A lower bound worked in full for H₂SiN⁻ with Si–H at 2.6 Å, (4e, 4o)

The model geometry is planar C2v, with these bond lengths in Å: Si–N 1.60; each Si–H 1.54. Angle: H1–Si–H2 101°. From there Si–H1 and Si–H2 are set to 2.6 Å, the pieces moving rigidly. H is the Coulomb Hamiltonian of 4 electrons in the 4 natural orbitals of a ¹A₁ CASSCF/cc-pVDZ solution, with 10 inner orbitals (6 a₁, 2 b₁, 2 b₂) kept full.

Orbitals (C2v labels; main atomic weights):
1 (a₁): σ(Si–H); Si 3p 29%, H 1s 29%, Si 3s 28%
2 (b₂): σ(Si–H); H 1s 87%
3 (a₁): σ*(Si–H); H 1s 70%, Si 3s 16%
4 (b₂): σ*(Si–H); Si 3p 52%, N 2p 18%, non-valence 18%

With E_pq = Σ_σ a†_pσ a_qσ, and leaving out the constant energy of the nuclei and inner orbitals, H = Σ h_pq E_pq + ½ Σ (pq|rs)(E_pq E_rs − δ_qr E_ps). The integrals below, rounded to whole millihartrees (mEh), define this finite model, whose lower bounds say nothing about the continuum. Those not related to them by permutation symmetry are zero.
h₁₁ = −983, h₂₂ = −904, h₃₃ = −841, h₄₄ = −612, h₁₃ = 10, h₂₄ = 16
(11|11) = 315, (22|22) = 328, (33|33) = 328, (44|44) = 326, (11|22) = 260, (11|33) = 281, (11|44) = 308, (22|33) = 321, (22|44) = 266, (33|44) = 285
(12|12) = 75, (13|13) = 71, (14|14) = 39, (23|23) = 151, (24|24) = 49, (34|34) = 68
(11|13) = 37, (11|24) = 12, (12|14) = 4, (12|23) = −98, (12|34) = 66, (13|22) = −56, (13|24) = 52, (13|33) = −35, (13|44) = 29, (14|23) = 24, (14|34) = 5, (22|24) = −56, (23|34) = −89, (24|33) = −48, (24|44) = 10

Enclose its lowest singlet energy E by a trial state and a certificate short enough to check.

Energy bounds are rounded outwards (lower ones down, upper ones up), and floors on eigenvalues and the certificate's constant are rounded down. Gaps come from the printed energies.

The determinant Φ with occupations |2200⟩ has E₀ = 2h₁₁ + 2h₂₂ + (11|11) + (22|22) + 4(11|22) − 2(12|12) = −2241. These orthogonal functions have its spin:
E₃₂²Φ/2, with coupling to Φ (23|23) = 151, lies −2h₂₂ + 2h₃₃ − (22|22) + (33|33) − 4(11|22) + 4(11|33) + 2(12|12) − 2(13|13) = 218 above it
E₃₁E₄₂Φ, with squared norm 4 and coupling to Φ 4(13|24) − 2(14|23) = 160
E₄₁²Φ/2, with coupling to Φ (14|14) = 39
On Φ and these, H − E₀ has the lower triangle [0; 151, 218; 160, −180, 2302; 39, 0, −180, 829]. The coefficients 1, −0.53, −0.1, −0.06 give E ≤ −2241 − 130.7394/1.3245 ≤ −2339.70. Full CI, which is numerically exact, gives E ≤ −2352.523, so the correlation energy E₀ − E is 111.523 mEh.

On 4 electrons, H is a sum over pairs of K = (h + h′)/3 + v, where h and h′ act on the pair's two electrons and v is their repulsion. A singlet has on average 3 singlet and 3 triplet pairs. Each costs at least K's lowest eigenvalue for its spin (the D condition). The normalized pair 11 has 2×(−983)/3 + 315 = −340.3, and 12 has (−983 − 904)/3 + 260 ± 75. Here are K's blocks, as rounded lower triangles, each with a floor on its eigenvalues that was proved by exact elimination.
Singlet 11, 13, 22, 24, 33, 44: [−340.3; 57.0, −256.0; 75.0, −138.6, −274.7; 5.7, 90.0, −71.7, −190.3; 71.0, −44.8, 151.0, −125.9, −232.7; 39.0, 7.1, 49.0, 21.7, 68.0, −82.0] ≥ −477.7
Singlet 12, 14, 23, 34: [−294.0; 21.3, −184.7; −150.7, 118.0, −109.7; 76.0, 37.3, −131.7, −131.3] ≥ −410.6
Triplet 12, 14, 23, 34: [−444.0; 13.3, −262.7; −45.3, 14.0, −411.7; 28.0, 27.3, −46.3, −267.3] ≥ −477.9
Triplet 13, 24: [−398.0; 42.0, −288.3] ≥ −412.3
So E ≥ −3×477.7 − 3×477.9 = −2866.8, a gap of 461% of the correlation energy.

Holes give the Q condition. The full shell has the Fock elements F₁₁ = −983 + 315 + 2×260 − 75 + 2×281 − 71 + 2×308 − 39 = 845, F₂₂ = −904 + 328 + 2×260 − 75 + 2×321 − 151 + 2×266 − 49 = 843, F₃₃ = −841 + 328 + 2×281 − 71 + 2×321 − 151 + 2×285 − 68 = 971, F₄₄ = −612 + 326 + 2×308 − 39 + 2×266 − 49 + 2×285 − 68 = 1276, F₁₃ = 51 and F₂₄ = −17, and the energy tr(h + F) = 595. Its 4 holes have −F for h and the same repulsion, and form 3 singlet and 3 triplet pairs.
Singlet 11, 13, 22, 24, 33, 44: [−248.3; 28.3, −253.3; 75.0, −138.6, −234.0; 5.7, 90.0, −71.2, −391.3; 71.0, −73.5, 151.0, −125.9, −319.3; 39.0, 7.1, 49.0, 22.2, 68.0, −524.7] ≥ −570.6
Singlet 12, 14, 23, 34: [−227.7; 21.7, −360.0; −171.0, 118.0, −132.7; 76.0, 17.0, −131.3, −396.0] ≥ −492.9
Triplet 12, 14, 23, 34: [−377.7; 13.7, −438.0; −25.0, 14.0, −434.7; 28.0, 7.0, −46.7, −532.0] ≥ −553.4
Triplet 13, 24: [−395.3; 42.0, −489.3] ≥ −505.4
So E ≥ 595 − 3×570.6 − 3×553.4 = −2777.0, a gap of 381%.

Subtracting squares first does better. Let γ_pq = ⟨E_pq⟩ and Γ_pq,rs = Σ_στ ⟨a†_pσ a†_qτ a_sτ a_rσ⟩ = Γ_qp,sr = Γ_rs,pq in a real state, so that ⟨H⟩ = Σ h_pq γ_pq + ½ Σ (pr|qs) Γ_pq,rs. ‖B‖² is ⟨B†B⟩ summed over any spin components, P†_pq = a†_p↑a†_q↓ + a†_q↑a†_p↓ (one term if p = q), T†_pq creates a normalized triplet pair, and σ_pq = a†_p σ a_q with Pauli's matrices.
s₁ = ‖P†₂₃ − 0.82P†₁₂ − 0.23P†₃₄‖² = 3.4506 − 0.6724γ₁₁ − 1.6724γ₂₂ − 1.0529γ₃₃ − 0.0529γ₄₄ + 1.64γ₁₃ + 0.46γ₂₄ + 0.6724Γ₁₂,₁₂ + 0.6724Γ₁₂,₂₁ + Γ₂₃,₂₃ + Γ₂₃,₃₂ + 0.0529Γ₃₄,₃₄ + 0.0529Γ₃₄,₄₃ − 1.64Γ₁₂,₂₃ − 1.64Γ₁₂,₃₂ + 0.3772Γ₁₂,₃₄ + 0.3772Γ₁₂,₄₃ − 0.46Γ₂₃,₃₄ − 0.46Γ₂₃,₄₃
s₂ = ‖P†₂₂ − 0.62P†₁₃ + 0.47P†₃₃ − 0.2P†₂₄‖² = 2.0697 − 0.3844γ₁₁ − 1.04γ₂₂ − 0.6053γ₃₃ − 0.04γ₄₄ + 0.5828γ₁₃ + 0.4γ₂₄ + 0.3844Γ₁₃,₁₃ + 0.3844Γ₁₃,₃₁ + 0.5Γ₂₂,₂₂ + 0.04Γ₂₄,₂₄ + 0.04Γ₂₄,₄₂ + 0.11045Γ₃₃,₃₃ − 1.24Γ₁₃,₂₂ + 0.248Γ₁₃,₂₄ − 0.5828Γ₁₃,₃₃ + 0.248Γ₁₃,₄₂ − 0.4Γ₂₂,₂₄ + 0.47Γ₂₂,₃₃ − 0.188Γ₂₄,₃₃
s₃ = ‖E₃₄ + 0.62E₁₂ + 0.33E₂₁ − 0.16E₃₂‖² = 0.1089γ₁₁ + 0.41γ₂₂ + γ₄₄ − 0.32γ₂₄ + 0.4933Γ₁₂,₂₁ + 0.0256Γ₂₃,₃₂ + Γ₃₄,₄₃ + 0.4092Γ₁₁,₂₂ − 0.1984Γ₁₂,₂₃ − 0.1056Γ₁₃,₂₂ + 0.66Γ₁₃,₂₄ + 1.24Γ₁₄,₂₃ − 0.32Γ₂₃,₃₄
s₄ = ‖E₁₃ + 0.7E₂₄ + 0.29E₃₁ + 0.19E₄₂‖² = 0.0841γ₁₁ + 0.0361γ₂₂ + γ₃₃ + 0.49γ₄₄ + 1.0841Γ₁₃,₃₁ + 0.5261Γ₂₄,₄₂ + 0.58Γ₁₁,₃₃ + 0.786Γ₁₂,₃₄ + 1.5102Γ₁₄,₃₂ + 0.266Γ₂₂,₄₄
s₅ = ‖P†₁₁ + 0.46P†₂₂ + 0.41P†₃₃‖² = 1.3797 − γ₁₁ − 0.2116γ₂₂ − 0.1681γ₃₃ + 0.5Γ₁₁,₁₁ + 0.1058Γ₂₂,₂₂ + 0.08405Γ₃₃,₃₃ + 0.46Γ₁₁,₂₂ + 0.41Γ₁₁,₃₃ + 0.1886Γ₂₂,₃₃
s₆ = ‖T†₁₃ + 0.24T†₂₄‖² = 3.1728 − 1.5γ₁₁ − 0.0864γ₂₂ − 1.5γ₃₃ − 0.0864γ₄₄ + 0.5Γ₁₃,₁₃ − 0.5Γ₁₃,₃₁ + 0.0288Γ₂₄,₂₄ − 0.0288Γ₂₄,₄₂ + 0.24Γ₁₃,₂₄ − 0.24Γ₁₃,₄₂
s₇ = ‖σ₄₄ + 0.57σ₁₁ + 0.38σ₂₂‖² = 0.9747γ₁₁ + 0.4332γ₂₂ + 3γ₄₄ − 0.9747Γ₁₁,₁₁ − 0.4332Γ₁₂,₁₂ − 0.8664Γ₁₂,₂₁ − 1.14Γ₁₄,₁₄ − 2.28Γ₁₄,₄₁ − 0.4332Γ₂₂,₂₂ − 0.76Γ₂₄,₂₄ − 1.52Γ₂₄,₄₂ − 3Γ₄₄,₄₄
s₈ = ‖E₁₄ − 0.53E₂₃ − 0.32E₃₂ + 0.18E₄₁‖² = 0.0324γ₁₁ + 0.1024γ₂₂ + 0.2809γ₃₃ + γ₄₄ + 1.0324Γ₁₄,₄₁ + 0.3833Γ₂₃,₃₂ + 0.36Γ₁₁,₄₄ − 0.8308Γ₁₂,₄₃ − 1.1752Γ₁₃,₄₂ + 0.3392Γ₂₂,₃₃

In ⟨H⟩ − 93s₁ − 129s₂ − 46s₃ − 31s₄ − 111.5s₅ − 39.4s₆ − 15.1s₇ − 22s₈, these coefficients change:
constant: −3.4506×93 − 2.0697×129 − 1.3797×111.5 − 3.1728×39.4 ≥ −866.75
γ₁₁: −983 + 0.6724×93 + 0.3844×129 − 0.1089×46 − 0.0841×31 + 111.5 + 1.5×39.4 − 0.9747×15.1 − 0.0324×22 ≈ −723.33
γ₂₂: −904 + 1.6724×93 + 1.04×129 − 0.41×46 − 0.0361×31 + 0.2116×111.5 + 0.0864×39.4 − 0.4332×15.1 − 0.1024×22 ≈ −616.08
γ₃₃: −841 + 1.0529×93 + 0.6053×129 − 31 + 0.1681×111.5 + 1.5×39.4 − 0.2809×22 ≈ −624.33
γ₄₄: −612 + 0.0529×93 + 0.04×129 − 46 − 0.49×31 + 0.0864×39.4 − 3×15.1 − 22 ≈ −727.01
γ₁₃: 20 − 1.64×93 − 0.5828×129 ≈ −207.7
γ₂₄: 32 − 0.46×93 − 0.4×129 + 0.32×46 = −47.66
Γ₁₁,₁₁: 157.5 − 0.5×111.5 + 0.9747×15.1 ≈ 116.47
Γ₁₂,₁₂: 260 − 0.6724×93 + 0.4332×15.1 ≈ 204.01
Γ₁₂,₂₁: 75 − 0.6724×93 − 0.4933×46 + 0.8664×15.1 ≈ 2.86
Γ₁₃,₁₃: 281 − 0.3844×129 − 0.5×39.4 ≈ 211.71
Γ₁₃,₃₁: 71 − 0.3844×129 − 1.0841×31 + 0.5×39.4 ≈ 7.51
Γ₁₄,₁₄: 308 + 1.14×15.1 ≈ 325.21
Γ₁₄,₄₁: 39 + 2.28×15.1 − 1.0324×22 ≈ 50.72
Γ₂₂,₂₂: 164 − 0.5×129 − 0.1058×111.5 + 0.4332×15.1 ≈ 94.24
Γ₂₃,₂₃: 321 − 93 = 228
Γ₂₃,₃₂: 151 − 93 − 0.0256×46 − 0.3833×22 ≈ 48.39
Γ₂₄,₂₄: 266 − 0.04×129 − 0.0288×39.4 + 0.76×15.1 ≈ 271.18
Γ₂₄,₄₂: 49 − 0.04×129 − 0.5261×31 + 0.0288×39.4 + 1.52×15.1 ≈ 51.62
Γ₃₃,₃₃: 164 − 0.11045×129 − 0.08405×111.5 ≈ 140.38
Γ₃₄,₃₄: 285 − 0.0529×93 ≈ 280.08
Γ₃₄,₄₃: 68 − 0.0529×93 − 46 ≈ 17.08
Γ₄₄,₄₄: 163 + 3×15.1 = 208.3
Γ₁₁,₂₂: 75 − 0.4092×46 − 0.46×111.5 ≈ 4.89
Γ₁₁,₃₃: 71 − 0.58×31 − 0.41×111.5 ≈ 7.31
Γ₁₁,₄₄: 39 − 0.36×22 = 31.08
Γ₁₂,₂₃: −196 + 1.64×93 + 0.1984×46 ≈ −34.35
Γ₁₂,₃₂: −112 + 1.64×93 = 40.52
Γ₁₂,₃₄: 104 − 0.3772×93 − 0.786×31 ≈ 44.55
Γ₁₂,₄₃: 48 − 0.3772×93 + 0.8308×22 ≈ 31.2
Γ₁₃,₂₂: −196 + 1.24×129 + 0.1056×46 ≈ −31.18
Γ₁₃,₂₄: 132 − 0.248×129 − 0.66×46 − 0.24×39.4 ≈ 60.19
Γ₁₃,₃₃: −70 + 0.5828×129 ≈ 5.18
Γ₁₃,₄₂: 48 − 0.248×129 + 0.24×39.4 + 1.1752×22 ≈ 51.32
Γ₁₄,₂₃: 132 − 1.24×46 = 74.96
Γ₁₄,₃₂: 104 − 1.5102×31 ≈ 57.18
Γ₂₂,₂₄: −112 + 0.4×129 = −60.4
Γ₂₂,₃₃: 151 − 0.47×129 − 0.1886×111.5 − 0.3392×22 ≈ 61.88
Γ₂₂,₄₄: 49 − 0.266×31 ≈ 40.75
Γ₂₃,₃₄: −178 + 0.46×93 + 0.32×46 = −120.5
Γ₂₃,₄₃: −96 + 0.46×93 = −53.22
Γ₂₄,₃₃: −178 + 0.188×129 ≈ −153.75
Sharing each, unrounded, among its equal moments gives new integrals, and a new K.
Singlet 11, 13, 22, 24, 33, 44: [−249.28; 3.37, −230.00; 4.89, −22.05, −222.23; 5.66, 55.76, −53.94, −124.90; 7.31, −45.29, 61.88, −108.72, −135.46; 31.08, 7.07, 40.75, 2.91, 68.00, −68.07] ≥ −254.81
Singlet 12, 14, 23, 34: [−239.60; 8.06, −107.52; −31.53, 66.07, −137.08; 37.88, −0.62, −94.80, −153.29] ≥ −254.80
Triplet 12, 14, 23, 34: [−245.32; 0.06, −208.95; −2.82, 8.89, −233.86; 6.68, −10.62, −25.70, −187.45] ≥ −246.14
Triplet 13, 24: [−245.01; 4.44, −228.13] ≥ −246.11
So E ≥ −866.75 − 3×254.81 − 3×246.14 = −2369.60, a gap of 15%, and with the short trial state −2369.60 ≤ E ≤ −2339.70.

What each square buys, with the weights optimized afresh each time:
square | E ≥ with those up to it | E ≥ with all but it
s₁ | −2573 | −2547.8
s₂ | −2518.3 | −2467.8
s₃ | −2495.5 | −2429.0
s₄ | −2456.2 | −2421.5
s₅ | −2428.7 | −2451.4
s₆ | −2402.6 | −2410.4
s₇ | −2388.2 | −2397.4
s₈ | −2369.1 | −2388.2

A semidefinite program over all squares of aa, a†a† and a†a (DQG) certifies −2353.311 (a gap of 0.71%, in 0.05 s). Adding T1 and T2′, the sums of two squares of cubic operators whose three-electron terms cancel, gives −2352.524 (exact but for rounding).